Two-electron density-matrix bounds for H₂SiCl with Si–H1 at 1.8 Å, (5e, 5o)

The model geometry is Cs, with these bond lengths in Å: Si–Cl 2.07; each Si–H 1.50. Angles: H1–Si–H2 111°, H1–Si–Cl 109°. From there Si–H1 is set to 1.8 Å, the pieces moving rigidly. H is the Coulomb Hamiltonian of 5 electrons in the 5 natural orbitals of a doublet CASSCF/def2-SVP solution, with 14 inner orbitals kept full. This finite model is defined by its integrals in double precision, and its lower bounds say nothing about the continuum.

Orbitals (main atomic weights):
1: σ(Si–H2); H2 1s 47%, Si 3s 29%
2: σ(Si–H1); H1 1s 50%, Si 3p 33%
3: on Si; Si 3p 67%, Si 3s 20%
4: σ*(Si–H1); H1 1s 41%, Si 3p 36%
5: σ*(Si–H2); Si 3p 43%, H2 1s 39%

The determinant Φ with occupations |22100⟩ and unpaired spins up lies at −749.3351 hartree. E is H's lowest doublet eigenvalue, in millihartree (mEh) from there, and −E will be called the correlation energy. How closely does each positivity condition bound E, and what does it forbid?

Energy bounds are rounded outwards (lower ones down, upper ones up). The gaps and percentages that follow come from the printed numbers, and are rounded down where marked ≥.

⟨H⟩ is linear in the one- and two-electron density matrices (the moments), so its minimum under conditions that every state obeys is a lower bound, here certified in interval arithmetic. The minimizing moments are called the optimum. With annihilators a, occupations n = a†a and their total N, ⟨B†B⟩ ≥ 0 for any linear combination B of monomials aa (D), a†a† (Q) or a†a (G). For aaa (T1) or a†aa (T2), the three-electron terms cancel in ⟨B†B + BB†⟩ ≥ 0. With S_z = S = 1/2, the sum rules are ⟨X(N↑ − 3)⟩ = ⟨X(N↓ − 2)⟩ = ⟨XS₊⟩ = 0 for X = 1 or a†a. They fix 3 ↑↑, 6 ↑↓ and 1 ↓↓ electron pairs, and 1, 6 and 3 hole pairs. The 465 distinct moments fill blocks of these sizes.
operators | size
D, Q, ΔS_z = 0 | 25
D, Q, ΔS_z = ±1 | 10
G, ΔS_z = 0 | 50
G, ΔS_z = ±1 | 25
T1, ΔS_z = ±1/2 | 50
T1, ΔS_z = ±3/2 | 10
T2, ΔS_z = ±1/2 | 175
T2, ΔS_z = ±3/2 | 50

H couples Φ by V = 118 mEh to a function with occupations |20120⟩ that lies Δ = 954 above it, so those two alone reach about Δ/2 − √(V² + Δ²/4) = −14. Full CI (75 doublet functions) gives a state Ψ with the leading weights |22100⟩ 0.967, |20120⟩ 0.015, |02102⟩ 0.0048, |20210⟩ 0.0030, |21020⟩ 0.0017, |11102⟩ 0.0016 and occupations 1.981, 1.956, 1.002, 0.042, 0.019. Ψ proves E ≤ −35.4603 and is numerically exact, so a lower bound's gap to that is its own slack. Among cheaper upper bounds, CISD (46 functions) gives −34.89 and CISDT (70 functions) gives −35.03, with excitations counted by orbital occupations.

In the ladder, Pauli caps each spin orbital at one electron. An eigenvalue is the least value of a condition's mean square over B with coefficients of norm 1, and the last column has those below −10⁻⁵ of the next two conditions, at each optimum.
conditions | E ≥ | gap | gap over −E | seconds | eigenvalues
D | −1183 | 1147.5397 | 3236% | 0.1 | Q −1.5, G −3.8
D+Pauli | −761 | 725.5397 | 2046% | 0.06 | Q −0.99, G −2.3
DQ | −49.04 | 13.5797 | 38% | 0.06 | G −0.094, T1 −0.043
DG | −37.133 | 1.6727 | 4.7% | 0.1 | Q −0.0080, T1 −0.0090
DQG | −36.593 | 1.1327 | 3.2% | 0.1 | T1 −0.0024, T2 −0.0038
DQG+T1 | −35.4898 | 0.0295 | 0.083% | 0.2 | T2 −0.00006
DQG+T2 | −35.4608 | 0.0005 | 0.0014% | 1.1 | –
DQG+T1+T2 | −35.4606 | 0.0003 | 0.00085% | 1.3 | –

D alone lets orbital 2 [σ(Si–H1)] hold 2.44 electrons, and Pauli closes 37% of the D gap.

The D+Pauli optimum violates Q, for example on orbital 1 [σ(Si–H2)]. For B = a†₁↑a†₁↓, B†B = (1−n₁↑)(1−n₁↓) = 1 − n₁↑ − n₁↓ + n₁↑n₁↓ has the mean 0.007 in Ψ, but −0.534 in that optimum. In all, Q closes 98% of the D+Pauli gap. Imposing this inequality alone gives E ≥ −681, or 11% of the gain from Q.

The DQ optimum violates G, for example on orbitals 1 [σ(Si–H2)], 2 [σ(Si–H1)], 4 [σ*(Si–H1)] and 5 [σ*(Si–H2)]. Take B₁ = a†₄↑a₂↑, B₂ = a†₂↓a₄↓ and B₃ = a†₁↑a₅↑.
rounded mean of | Ψ | DQ
B₁†B₁ = n₂↑(1−n₄↑) = n₂↑ − n₂↑n₄↑ | 0.975 | 0.979
B₂†B₂ = (1−n₂↓)n₄↓ = n₄↓ − n₂↓n₄↓ | 0.018 | 0.016
B₃†B₃ = (1−n₁↑)n₅↑ = n₅↑ − n₁↑n₅↑ | 0.007 | 0.014
B₁†B₂ = a†₂↑a₄↑a†₂↓a₄↓ = a†₂↑a†₂↓a₄↓a₄↑ | −0.121 | −0.128
B₁†B₃ = a†₂↑a₄↑a†₁↑a₅↑ = −a†₁↑a†₂↑a₅↑a₄↑ | 0.006 | 0.111
B₂†B₃ = a†₄↓a₂↓a†₁↑a₅↑ = −a†₁↑a†₄↓a₅↑a₂↓ | −0.001 | 0.000
For B = B₁ + 3B₂ − 3B₃, the last column gives ⟨B†B⟩ = 0.979 + 9×0.016 + 9×0.014 − 6×0.128 − 6×0.111 − 18×0.000 = −0.185, against 0.456 in Ψ. In all, G closes 92% of the DQ gap. Imposing this 3×3 block alone gives E ≥ −48.32, or 5.8% of the gain from G. All of G on these 4 orbitals gives E ≥ −40.42, or 69% of that gain.

The DG optimum violates Q, for example on orbitals 1 [σ(Si–H2)], 2 [σ(Si–H1)], 4 [σ*(Si–H1)] and 5 [σ*(Si–H2)]. Take B₁ = a†₅↑a†₅↓, B₂ = a†₄↑a†₄↓, B₃ = a†₂↑a†₂↓ and B₄ = a†₁↑a†₁↓.
rounded mean of | Ψ | DG
B₁†B₁ = (1−n₅↑)(1−n₅↓) = 1 − n₅↑ − n₅↓ + n₅↑n₅↓ | 0.988 | 0.988
B₂†B₂ = (1−n₄↑)(1−n₄↓) = 1 − n₄↑ − n₄↓ + n₄↑n₄↓ | 0.976 | 0.976
B₃†B₃ = (1−n₂↑)(1−n₂↓) = 1 − n₂↑ − n₂↓ + n₂↑n₂↓ | 0.019 | 0.019
B₄†B₄ = (1−n₁↑)(1−n₁↓) = 1 − n₁↑ − n₁↓ + n₁↑n₁↓ | 0.007 | 0.007
B₁†B₂ = a₅↓a₅↑a†₄↑a†₄↓ = a†₄↑a†₄↓a₅↓a₅↑ | 0.002 | 0.004
B₁†B₃ = a₅↓a₅↑a†₂↑a†₂↓ = a†₂↑a†₂↓a₅↓a₅↑ | −0.019 | −0.029
B₁†B₄ = a₅↓a₅↑a†₁↑a†₁↓ = a†₁↑a†₁↓a₅↓a₅↑ | −0.070 | −0.072
B₂†B₃ = a₄↓a₄↑a†₂↑a†₂↓ = a†₂↑a†₂↓a₄↓a₄↑ | −0.121 | −0.122
B₂†B₄ = a₄↓a₄↑a†₁↑a†₁↓ = a†₁↑a†₁↓a₄↓a₄↑ | −0.019 | −0.037
B₃†B₄ = a₂↓a₂↑a†₁↑a†₁↓ = a†₁↑a†₁↓a₂↓a₂↑ | 0.003 | −0.001
For B = B₁ + B₂ + 6B₃ + 7B₄, the last column gives ⟨B†B⟩ = 0.988 + 0.976 + 36×0.019 + 49×0.007 + 2×0.004 − 12×0.029 − 14×0.072 − 12×0.122 − 14×0.037 − 84×0.001 = −0.423, against 0.321 in Ψ. In all, Q closes 32% of the DG gap. Imposing this 4×4 block alone gives E ≥ −37.036, or 18% of the gain from Q. All of Q on these 4 orbitals gives E ≥ −36.832, or 56% of that gain.

The DQG optimum violates T1, for example on orbitals 1 [σ(Si–H2)], 2 [σ(Si–H1)] and 5 [σ*(Si–H2)]. For B = a₅↑a₂↓a₁↓ (braces are anticommutators), {B†, B} = n₁↓n₂↓n₅↑ + (1−n₁↓)(1−n₂↓)(1−n₅↑) = 1 − n₁↓ − n₂↓ − n₅↑ + n₁↓n₂↓ + n₁↓n₅↑ + n₂↓n₅↑ has the mean 0.0002 in Ψ, but −0.0003 in that optimum. In all, T1 closes 97% of the DQG gap. Imposing this inequality alone gains next to nothing. All of T1 on these 3 orbitals gives E ≥ −36.581, or 1.1% of the gain from T1.

The DQG optimum violates T2, for example on orbitals 1 [σ(Si–H2)] and 2 [σ(Si–H1)]. Take B₁ = a†₁↑a₂↓a₁↓ and B₂ = a†₂↑a₂↓a₁↓.
rounded mean of | Ψ | DQG
{B₁†, B₁} = (1−n₁↑)n₁↓n₂↓ + n₁↑(1−n₁↓)(1−n₂↓) = n₁↑ − n₁↑n₁↓ − n₁↑n₂↓ + n₁↓n₂↓ | 0.0002 | 0.0006
{B₂†, B₂} = n₁↓(1−n₂↑)n₂↓ + (1−n₁↓)n₂↑(1−n₂↓) | 0.0002 | 0.0001
{B₁†, B₂} = −[n₁↓n₂↓ − (1−n₁↓)(1−n₂↓)]a†₂↑a₁↑ = (1 − n₁↓ − n₂↓)a†₂↑a₁↑ | 0.0000 | −0.0008
In the last column the cross term's size exceeds the Cauchy–Schwarz limit √(0.0006×0.0001) = 0.0002. For B = B₁ + B₂, ⟨B†B + BB†⟩ = 0.0006 + 0.0001 − 2×0.0008 = −0.0009, against 0.0004 in Ψ. In all, T2 closes 99.96% of the DQG gap. Imposing this 2×2 block alone gives E ≥ −36.588, or 0.4% of the gain from T2. All of T2 on these 2 orbitals gives E ≥ −36.588, or 0.4% of that gain.

T2 closes 99% of the DQG+T1 gap. Its eigenvalue −0.00006 at that optimum belongs to B = 0.36 a†₂↓a₅↑a₁↓ + 0.27 a†₂↑a₅↑a₁↑ − 0.22 a†₅↓a₅↑a₁↓ + 0.21 n₃↑a₅↑ − 0.20 n₁↑a₅↑ + …

The optima's moments, here and above, are uncertified. In this selection, n with no arrow counts both spins.
rounded mean of | Ψ | DQG+T1+T2 | DQG+T1 | DQG | DQ
n₁ | 1.981 | 1.981 | 1.981 | 1.980 | 1.969
n₂ | 1.956 | 1.956 | 1.956 | 1.955 | 1.960
n₃ | 1.002 | 1.002 | 1.002 | 1.002 | 1.003
n₄ | 0.042 | 0.042 | 0.042 | 0.043 | 0.037
n₅ | 0.019 | 0.019 | 0.019 | 0.020 | 0.031
a†₄↑a†₄↓a₂↓a₂↑ | −0.121 | −0.121 | −0.121 | −0.119 | −0.128
a†₅↑a†₅↓a₁↓a₁↑ | −0.070 | −0.070 | −0.070 | −0.072 | −0.110
a†₄↑a†₄↓a₁↓a₁↑ | −0.019 | −0.019 | −0.020 | −0.028 | −0.036

So −35.4606 ≤ E ≤ −35.4603. CISD provably holds at least 34.89/36.593 ≥ 95.3% of the correlation energy by DQG, and 34.89/35.4606 ≥ 98.3% by DQG+T1+T2.